Searching for the best lower bound from a fixed number of operators: one empty orbital and two lone pairs of ozone with its O1–O2 and O2–O3 bonds stretched to 3.25 Å

Ozone (O₃, SMILES O=[O+][O-], with its heavy atoms numbered from the left), with its O1–O2 and O2–O3 bonds stretched from 1.24 to 3.25 Å. We keep 4 electrons in 5 localized RHF/def2-SVP orbitals, and freeze the other 20. Filled in the mean field: 1 = s(O3), 2 = p(O3). Empty: 3 = p′(O3), 4 = outer p(O3), 5 = outer s(O3). Outer orbitals lie beyond the valence shells.

Let a_p and b_p remove an up and a down electron from orbital p, and E_pq = a_p†a_q + b_p†b_q. Then H = Σ h_pq E_pq + ½ Σ (pq|rs) (E_pq E_rs − δ_qr E_ps) is defined by these rounded integrals, with h_pq = h_qp and (pq|rs) = (qp|rs) = (rs|pq). Any others are set to zero. That can drop small repulsion integrals, apart from their mean field, which we add to h. With that and the rounding, this H is only a model of the active space. Energies are in millihartree.
h11 = −3397, h22 = −2761, h33 = −2755, h44 = −1227, h55 = −1155, h15 = 457, h24 = 578, h35 = 1
(11|11) = 790, (11|22) = 768, (11|33) = 766, (11|44) = 626, (11|55) = 603, (22|22) = 805, (22|33) = 723, (22|44) = 655, (22|55) = 600, (33|33) = 802, (33|44) = 600, (33|55) = 587, (44|44) = 577, (44|55) = 521, (55|55) = 507
(12|12) = 157, (13|13) = 155, (14|14) = 40, (15|15) = 96, (23|23) = 40, (24|24) = 156, (25|25) = 57, (34|34) = 17, (35|35) = 36, (45|45) = 97
(11|15) = −167, (11|24) = −203, (22|15) = −175, (22|24) = −216, (33|15) = −153, (33|24) = −191, (44|15) = −121, (44|24) = −149, (55|15) = −95, (55|24) = −122
(12|14) = −44, (12|25) = −59, (12|45) = 110, (13|35) = −13, (14|25) = 47, (14|45) = −21, (15|24) = 112, (23|34) = −12, (25|45) = −29

E₀ is the lowest energy of this finite-basis H for 4 electrons with total spin 0. ⟨H⟩ is linear in the moments γ_pq = ⟨E_pq⟩ and Γ(pq|rs) = ⟨E_pq E_rs⟩ − δ_qr γ_ps, the spin-free one- and two-electron reduced density matrices (RDMs). As H is real, we can take the state to be real, with γ_pq = γ_qp and Γ(pq|rs) = Γ(rs|pq) = Γ(qp|sr). Minimizing ⟨H⟩ over all values of the moments that meet a chosen set of necessary conditions is a semidefinite program, and gives a lower bound (the variational 2-RDM method, or bootstrap).

Our operators are the excitations E_pq, the triplet excitations M_pq = √6 b_p†a_q, the singlet pairs S_pq = b_q a_p + b_p a_q, the triplet pairs T_pq = √6 a_q a_p, the hole pairs S† and T†, and c_p = √2 a_p and c†. The square roots only clear fractions. Averaging a state over all directions of its spin leaves γ and Γ unchanged, so we always do so, for trial states too. Then γ and Γ determine the averages of our operators' products. Normal ordering gives
⟨E_pq†E_rs⟩ = δ_pr γ_qs + Γ(qp|rs)
⟨M_pq†M_rs⟩ = 3δ_pr γ_qs − Γ(qp|rs) − 2Γ(qs|rp)
⟨S_pq†S_rs⟩ = Γ(pr|qs) + Γ(ps|qr)
⟨T_pq†T_rs⟩ = Γ(pr|qs) − Γ(ps|qr)
For holes, add 2δ_pq w_rs + 2δ_rs w_pq − δ_ps w_rq − δ_rq w_ps to each Γ(pq|rs), where w = δ − γ.

The N-representability conditions that we impose are:
- Sum rules, two for the number of electrons and one for the total spin: R = Σ γ_pp − 4, R_pq = Σ_r Γ(pq|rr) − 3γ_pq and V_pq = Σ_r Γ(pr|rq) are zero.
- Box bounds: 0 ≤ γ_pp ≤ 2, 0 ≤ Γ(pp|qq) ≤ 4, and any other γ is within ±1 and Γ within ±2.
- ⟨A†A⟩ ≥ 0 for each single operator A above.
- The square O†O has ⟨O†O⟩ ≥ 0 for every real combination O of the operators in a chosen basis, so that their moment matrix ⟨A†B⟩ is positive semidefinite. It has a block for each type of operator, and the constant 1 counts as type E. Complete blocks give the P (S, T), Q (S†, T†) and G (E, M) conditions.

This H is small enough to diagonalize, so we do that first. To make a trial state, we take the main kets of the exact lowest state, and optimize and round their amplitudes. This trial state, which we don't normalize, gives an upper bound. In its kets, pq creates the singlet pair a_p†b_q† + a_q†b_p†, and pp creates a_p†b_p†.
ψ = 200|11 22⟩ − 114|11 33⟩ − 11|11 44⟩ − 9|22 33⟩ − 5|22 55⟩ − 3|11 55⟩ + 3|12 45⟩ − 3|15 24⟩ + 3|33 55⟩ − 2|22 44⟩ − 2|24 33⟩
Its energy is U ≈ −8016.641, and its correlation energy, counted from its first ket, is 54. The orbitals hold 1.99, 1.51, 0.49, 0.01 and 0.00 electrons. By the gap we mean U minus the lower bound, and by a gain or loss a rise or fall of the lower bound. We also solve with complete blocks beforehand, and use that bound and E₀ to judge our progress and decide when to stop.

We start with the operators that come nearest to annihilating ψ, those whose ⟨A†A⟩ in ψ is under 0.2 times its average over all states with this number and spin:
Block E: E12, E13, E14, E15, E24, E25, E34, E35, E44, E45, E54, E55
Block M: all but M21, M23, M31, M32, M41, M42, M43, M51, M52 and M53
Block S: all but S11, S12, S13, S22 and S33
Block S†: S11†, S12†, S13†, S14†, S15†, S23†
Block T: all but T12 and T13
Block T†: T12†, T13†, T14†, T15†, T23†
Block c: c4, c5
Block c†: c1†
The bound is then −10380.

We may add 8 operators, and want the smallest gap. We first choose them greedily. At each step we look for single operators or small groups that would rule out the current minimizer, and shortlist them, mainly by cheap estimates that use ψ. We try each candidate by solving again, and keep the one that raises the bound most per operator. Those that we show or work through are picked afterwards: the winner, and a sample that favours large gains and violations. Choices are made before rounding, and ties or very near ties are broken arbitrarily. Gains, losses and computed bounds follow from the rounded gaps, so a very small gain or loss shows as zero. Moments, matrix entries, weights and other diagnostics are each rounded from unrounded values, so they can disagree in the last digits, or show as zero when small. Numbers are computed in floating point unless they are called proved. Proved bounds are rounded outwards, and the windows between them come from the printed numbers, as do percentages. By the minimizer we mean the optimal moments, taken near their analytic centre if they aren't unique.

The dual solution is a certificate: it writes ⟨H⟩ as the bound plus nonnegative terms, such as weighted squares. A term's slack is its value in ψ, so the slacks add up to the gap and show where the bound, or ψ, falls short. In a tight certificate, an operator's square can therefore have a large weight only if the operator nearly annihilates ψ. A certificate's split into squares isn't unique, so squares that we quote in different places can come from different splits. In tables, O combines the new operators, and perhaps some already in the basis, so that its square has a negative average at the minimizer.

Step 1. The gap is 2363. We try 48 candidates, and show 8.
Terms with most slack, taking at most one from each block: 224(2 + Γ(15|24)) has 433; 157(2 + Γ(12|12)) has 320.
The off-diagonal moments that lower the minimizer's energy most, relative to ψ, are Γ(15|33) = 2 (0.00 in ψ; coefficient −306 in ⟨H⟩, counting every term with this moment), Γ(15|24) = −2 (−0.07 in ψ; coefficient 224 in ⟨H⟩), Γ(11|15) = 1 (0.00 in ψ; coefficient −334 in ⟨H⟩) and Γ(12|12) = −2 (0.04 in ψ; coefficient 157 in ⟨H⟩).
add | O | ⟨O†O⟩ | in ψ | gain
E21 | E14 − 0.8 E21 | −2.6 | 0.30 | 476
E42 | E24 + 0.8 E42 | −2.6 | 0.84 | 736
E52 | E14 + 0.8 E52 | −2.6 | 1.0 | 297
M21 | M14 + 0.8 M21 | −7.7 | 0.91 | 482
M41 | M14 + M25 − M41 | −18 | 5.6 | 794
M42 | M24 − 0.8 M42 | −7.7 | 2.5 | 585
S12 | S45 + 0.9 S12 | −6.4 | 1.1 | 372
S45† | S12† + 0.8 S45† | −5.1 | 1.2 | 365
We keep M41, which moves an electron from s(O3) to outer p(O3) and flips its spin.

Step 2. The gap is 1569. We try 45 candidates.
Slack in each block or other part of the certificate, leaving out any that rounds to zero: box bounds 1468, single operators 41, E 5, M 50, S 3, S† 1, T 1.
Terms with most slack: 157(2 + Γ(12|12)) has 320; 155(2 + Γ(13|13)) has 299; 156(2 + Γ(24|24)) has 299.
Off the diagonal, the energy is lowered most by Γ(15|33) = 2 (0.00 in ψ; coefficient −306 in ⟨H⟩), Γ(12|12) = −2 (0.04 in ψ; coefficient 157 in ⟨H⟩) and Γ(15|24) = −1.44 (−0.07 in ψ; coefficient 224 in ⟨H⟩).
As a check, we then solve for each operator not yet in block E, with these gains: the constant → 2; E11 → 2; E21 → 306; E22 → 4; E23 → 49; E31 → 275; E32 → 0; E33 → 6; E41 → 31; E42 → 351; E43 → 36; E51 → 227; E52 → 143; E53 → 68.
And for each not yet in block M: M21 → 311; M23 → 50; M31 → 287; M32 → 0; M42 → 336; M43 → 36; M51 → 214; M52 → 153; M53 → 72.
And for each not yet in block S: S11 → 173; S12 → 21; S13 → 5; S22 → 426; S33 → 156.
And for each not yet in block S†: S22† → 311; S24† → 4; S25† → 3; S33† → 305; S34† → 0; S35† → 3; S44† → 0; S45† → 14; S55† → 170.
And for each not yet in block T: T12 → 45; T13 → 6.
And for each not yet in block T†: T24† → 0; T25† → 6; T34† → 0; T35† → 4; T45† → 37.
The best of these is also the best of our candidates. We keep S22, which takes a singlet pair from p(O3).

Steps 3 to 7, showing only what we keep:
step | gap | add | O | ⟨O†O⟩ | in ψ | gain
3 | 1143 | S22†, S33† | S11† + S22† + S33† | −24 | 0.5 | 683
4 | 460 | S55† | S11† + 0.6 S55† | −3.3 | 1.3 | 233
5 | 226.7 | S33 | S24 − S33 | −7.8 | 1.0 | 109.9
6 | 116.8 | E51 | E24 + 0.5 E51 | −1.0 | 0.44 | 50.5
7 | 66.3 | S12 | S25 + 0.5 S12 | −0.51 | 0.38 | 27.6

With 8 operators added, the bound is −8055.3 and the gap is 38.7.

Later choices can make earlier ones redundant, so we next try swaps. We take out each of the added operators in turn, try up to 20 likely others in its place, and list the best of them. For up to seven rounds we make the best swap, unless it gains very little. After the first round, a table may show only the best swap and a random sample of the others.

Swap 1. The gap is 38.7.
Slack by part: E 9.9, M 17.7, S 5.8, S† 5.2, T 0.1.
Terms with most slack: the square of M12 − 0.75 M25 − 0.39 M14 − 0.25 M45 + … with weight 74 has 15; the square of E24 + 0.46 E15 + 0.13 E51 + … with weight 412 has 9.
take out | gap without it | put in | gap then
E51 | 96.9 | E42 | 38.8
M41 | 277.9 | S11 | 32.9
S12 | 66.3 | E41 | 45.9
S22 | 394 | E42 | 76.7
S33 | 153.9 | S24† | 95.5
S22† | 370 | M21 | 57.7
S33† | 354 | M31 | 85.5
S55† | 43.8 | S11 | 29.31
Without S55†, the minimizer has Γ(33|33) = 0.05 (0.49 in ψ), Γ(12|14) = 0.28 (0.01 in ψ; coefficient −88 in ⟨H⟩), Γ(13|13) = −0.27 (−0.07 in ψ; coefficient 155 in ⟨H⟩), Γ(11|11) = 1.95, Γ(22|44) = 0.00, Γ(23|43) = 0.005 and Γ(24|42) = 0.00. For O = S24 − 0.6 S33 − 0.2 S11,
⟨O†O⟩ = [Γ(22|44) + Γ(24|42)] + 0.72Γ(33|33) + 0.08Γ(11|11) − 2.4Γ(23|43) − 0.8Γ(12|14) + 0.48Γ(13|13) = 0.000 + 0.036 + 0.156 − 0.012 − 0.224 − 0.130 = −0.174, against 0.48 in ψ.
We swap S55† for S11.

Swap 2. The gap is 29.31.
take out | gap without it | put in | gap then
M41 | 34.1 | E42 | 17.58
S11 | 43.8 | S24† | 30.3
S12 | 62.7 | M42 | 41.4
S22 | 448 | E42 | 145.0
S33 | 187.3 | E53 | 114.2
Without M41, the minimizer has Γ(15|24) = −0.30 (−0.07 in ψ; coefficient 224 in ⟨H⟩), γ22 = 1.60, γ55 = 0.007, Γ(15|51) = 0.000 and Γ(24|42) = 0.02. For O = E15 + 0.2 E42,
⟨O†O⟩ = [γ55 + Γ(15|51)] + 0.04[γ22 + Γ(24|42)] + 0.4Γ(15|24) = 0.007 + 0.065 − 0.120 = −0.048, against 0.038 in ψ.
We swap M41 for E42.

Swap 3. The gap is 17.58.
take out | gap without it | put in | gap then
E42 | 34.1 | S24† | 25.13
E51 | 25.29 | S55† | 19.67
S11 | 269.7 | E41 | 32.6
S12 | 215.3 | E52 | 31.7
S22 | 148.9 | E52 | 34.4
S33 | 175.4 | E53 | 102.0
S22† | 294.9 | E21 | 40.0
S33† | 263.1 | M31 | 43.2
These swaps would gain very little, if anything, so we stop.

A greedy search favours the blocks that it has already opened. So for each block that lacks more than 5 operators at the start, we also try filling it first, and using the others only once it stops gaining. In both stages we undo any last steps that gain little per operator. These are the operators picked, with the gap after each:
Block E first: E42 → 1627; E21 → 1154; E52 → 857; E31 → 577; E51 → 384; E41 → 304; E53 → 236.4; E23 → 192.0.
Block M first: M41 → 1569; M42 → 1233; M21 → 924; M31 → 638; M51 → 456; M52 → 303; M53 → 233.7; M23 → 185.7.
Block S† first: S45† → 1998; S22† and S33† → 1294; S55† → 985; S24† → 765; S44† → 564; E42 → 93.3; E52 → 68.4.
We also try a beam search, with a tighter shortlist. It extends each basis by only its most promising candidates, and keeps the best four such bases of each size, counting those with equal gaps as one. It picks these, with the gap after each: M41 → 1569; S22 → 1143; S22† and S33† → 460; E51 → 235.4; S33 → 80.2; S12 → 43.8; S11 → 29.31.

We can also work downwards, by completing blocks and then repeatedly dropping the new operators that the certificate needs least, until few enough are left:
blocks completed | new operators | gap with them all | left after pruning | gap
all | 52 | 4.09 | E42, S11, S12, S22, S22†, S24†, S33†, S55† | 87.8
We also try completing block E, block M or block S†, but even that doesn't beat the greedy choice, so we don't prune them.

The best choice that we kept is E42, E51, S11, S12, S22, S33, S22† and S33†, with a gap of 17.58 against the greedy 38.7. It has 6 operators in common with the greedy choice.

Completing every block, which gives all of P, Q and G, would leave a gap of 4.09. Adding the T1 and T2 conditions as well, ⟨O†O + OO†⟩ ≥ 0 for every cubic O, would leave 0.585.

For a proof in whole numbers, we take the conditions that we chose, and leave out operators or split blocks wherever that loses little. We then search for whole numbers near their sum-of-squares certificate for 4⟨H⟩, by lattice reduction and simulated annealing, having found nothing good enough for 2⟨H⟩. Each Gram matrix Z below is given by its lower triangle. It is positive semidefinite, since in Gaussian elimination every pivot is positive, and so Σ Z_AB ⟨A†B⟩ ≥ 0.

E25: 351
E45: −179 102
E12: −56 30 15
Pivots: 351, 11, 5.9

E15: 1915
E24: 485 379
E42: 210 68 24
E51: 106 50 13 8
Pivots: 1915, 256, 0.11, 0.03

M11: 798
M15: −90 582
M44: −189 247 210
M55: 240 −42 37 207
M24: 80 −114 −46 40 42
M35: −2 0 −2 −2 0 20
M22: 8 96 36 0 −18 −2 17
Pivots: 798, 572, 76, 3.8, 3.7, 17, 0.13

M54: 302
M45: 216 164
M25: −166 −125 97
M14: 87 66 −50 30
Pivots: 302, 10, 1.6, 3.4

S44: 1400
S24: 64 1323
S55: 421 −307 347
S15: 57 224 79 155
S35: 0 0 0 0 33
S33: 17 −24 36 16 3 16
S22: 122 −28 57 9 0 8 14
S11: 40 −88 43 −6 0 5 7 8
Pivots: 1400, 1320, 140, 18, 33, 11, 0.16, 0.03

S45: 2012
S14: 549 235
S25: 91 24 48
S12: 188 57 8 18
Pivots: 2012, 85, 44, 0.05

S34: 929
S23: 25 1
Pivots: 929, 0.33

S11†: 896
S15†: −131 264
S22†: 150 −99 51
S33†: 150 −42 32 27
Pivots: 896, 245, 1.6, 0.04

T25: 212
T14: 188 178
Pivots: 212, 11

T15: 785
T24: 86 62
Pivots: 785, 53

Single squares, with |O|² = O†O: 230|T23|²
Sum rules: −6931 R + 1737 R11 − 1224 R15 + 1333 R22 − 1578 R24 + 1327 R33 − 4 R35 + 36 R44 + 1001 R55 + 429 V11 − 104 V15 + 198 V22 − 146 V24 + 191 V33 − 8 V35 − 1052 V44 − 60 V55
Subtract the averages of all these from 4⟨H⟩. For example, these coefficients of 4⟨H⟩ split as follows:
Γ(12|12): 628 = 28 (S) + 600 (S†)
Γ(12|21): 628 = 15 (E) − 32 (M) + 18 (S) + 627 (sum rules)
Γ(13|13): 620 = 20 (S) + 600 (S†)
Γ(13|31): 620 = 620 (sum rules)
Γ(15|15): 384 = 212 (E) + 172 (S)
Γ(15|24): 896 = 520 (E) + 376 (S)
Γ(23|23): 160 = 32 (S) + 128 (S†)
Γ(24|24): 624 = 136 (E) + 488 (S)
The remainder is −32148 − 2γ24 − 4γ35 + 114Γ(11|55) + Γ(22|33) + 22Γ(22|44) + 108Γ(33|44) + 27Γ(33|55) + 41Γ(44|55), which by the box bounds is at least −32154.
So E₀ ≥ −32154/4. The computed bound was −8034.22, so this shorter proof gives up 4.28.

With the trial state, we have proved −8038.50 ≤ E₀ ≤ −8016.64, a window of 21.86, or 40% of ψ's correlation energy. Our earlier diagonalization gave E₀ ≈ −8017.21, so the lower bound is off by 21.29 and the upper by 0.57.